Freezing one spin at a time: a lower bound for a seven-site cluster with nine bonds in the Hubbard model

The seven sites have one orbital each, and the nine bonds are 1–2–3–4, 1–3, 1–7, 2–4, 2–5, 2–6 and 3–5. The Hamiltonian is H = −t Σ hᵢⱼ + U Σ nᵢ↑nᵢ↓, where hᵢⱼ = Σσ (c†ᵢσ cⱼσ + h.c.) hops along a bond. Here t = 1 and U = 8, so energies are in units of t.

We bound E₀, the lowest energy of this finite lattice model with six electrons, from below using only 7×7 matrices.

Bounds are rounded outwards (lower ones down, upper ones up), unless marked “about”. Gaps and percentages come from the printed numbers.

The one-electron levels are −3.145, −0.842, −0.333, 0, 0.763, 1.341 and 2.216, so six free electrons close a shell below a gap of 0.333. Minimizing the one-body part and the interaction separately gives about −8.64. From above, the best determinant found, which breaks spin symmetry with |n↑ − n↓| up to 0.97, gives −3.657 and a Lanczos vector of spin 1 over 1225 determinants gives E₀ ≤ −4.536, a correlation energy of 0.879.

Every multiplet has a state with three electrons of each spin. Write H = H↑ + H↓, where H↑ has the up spins' one-body terms and half of the interaction. The down electrons don't move in H↑ (a Falicov–Kimball model), so its minimum is found by freezing them on three sites, raising those by 4, and filling the lowest three levels. H↓ has the same minimum. There are 35 patterns, in 25 symmetry classes, and all were bounded in interval arithmetic in <0.01 s. These are the lowest eight and the highest two. A bond is cut if just one of its ends holds a frozen electron.

frozen on | equivalent patterns | bonds cut | moving electrons there | energy ≥
{1, 4, 5} | 1 | 7 | 0.19 | −2.6183
{3, 6, 7} | 1 | 6 | 0.13 | −2.5822
{3, 4, 7} | 2 | 5 | 0.15 | −2.5723
{2, 6, 7} | 1 | 5 | 0.13 | −2.5296
{2, 4, 5} | 1 | 5 | 0.21 | −2.4658
{3, 4, 5} | 1 | 4 | 0.19 | −2.4367
{2, 4, 7} | 2 | 6 | 0.18 | −2.4221
{3, 4, 6} | 2 | 5 | 0.14 | −2.4182
{2, 3, 7} | 1 | 8 | 0.30 | −1.7593
{1, 2, 3} | 1 | 6 | 0.32 | −1.5257

With {1, 4, 5} frozen, the filled levels are −2.229, −0.280 and −0.110, and the next is 1.391. Before rounding, the filled levels add up to the table's first energy, so E₀ ≥ 2×(−2.6183) = −5.2366. That closes 83% of the distance from −8.64 to the upper bound and leaves 80% of the correlation energy.

Nothing yet makes the frozen and the moving electrons share one density, as the two spins do at Sᶻ = 0 in any multiplet. Adding Σ wᵢ(nᵢ↑ − nᵢ↓) to H↑ and subtracting it from H↓ leaves H unchanged, and keeps the halves mirror images. A moving electron now pays wᵢ and a frozen one −wᵢ. The table gives mean densities per spin and site for the pattern above, each rounded on its own, and tuned values of w, with w₁ = 0.

equivalent sites | frozen | moving | trial state | w
1 | 1 | 0.09 | 0.46 | 0
2 | 0 | 0.48 | 0.34 | 0.1
3 | 0 | 0.62 | 0.35 | 0.06
4, 5 | 1 | 0.05 | 0.45 | −0.1
6 | 0 | 0.77 | 0.47 | −0.11
7 | 0 | 0.95 | 0.49 | −0.11

lowest patterns now | bonds cut | filled levels' sum ≥ | Σw over the pattern | energy ≥
{1, 3, 7} | 4 | −2.5960 | −0.05 | −2.5460
{2, 6, 7} | 5 | −2.6656 | −0.12 | −2.5456
{3, 4, 7} | 5 | −2.6950 | −0.15 | −2.5450
{3, 6, 7} | 6 | −2.7038 | −0.16 | −2.5438
{2, 3, 6} | 6 | −2.4880 | 0.05 | −2.5380
{1, 4, 5} | 7 | −2.7367 | −0.2 | −2.5367

So E₀ ≥ 2×(−2.5460) = −5.0920, and the gap shrinks by 21%, to 63% of the correlation energy. For other U and electron numbers N the same steps give:

U | N | a lowest pattern at w = 0 | bonds cut | E₀ ≥ | with tuned w | E₀ ≤ (determinant)
−4 | 6 | {3, 6, 7} | 6 | −16.937 | −16.765 | −15.797
0.5 | 6 | {3, 4, 5} | 4 | −8.236 | −7.942 | −7.898
2 | 6 | {2, 4, 5} | 5 | −7.193 | −6.891 | −6.351
4 | 6 | {1, 4, 5} | 7 | −6.279 | −6.050 | −5.056
16 | 6 | {3, 6, 7} | 6 | −4.499 | −4.289 | −2.751
8 | 2 | {7} | 1 | −6.241 | −5.426 | −4.725
8 | 4 | {4, 6} | 3 | −7.225 | −6.418 | −5.121
8 | 8 | {1, 2, 3, 4} | 4 | 1.987 | 3.208 | 4.477
8 | 10 | {1, 2, 3, 4, 6} | 3 | 17.582 | 18.335 | 19.670
8 | 12 | {1, 2, 3, 4, 5, 6} | 1 | 35.693 | 36.018 | 36.429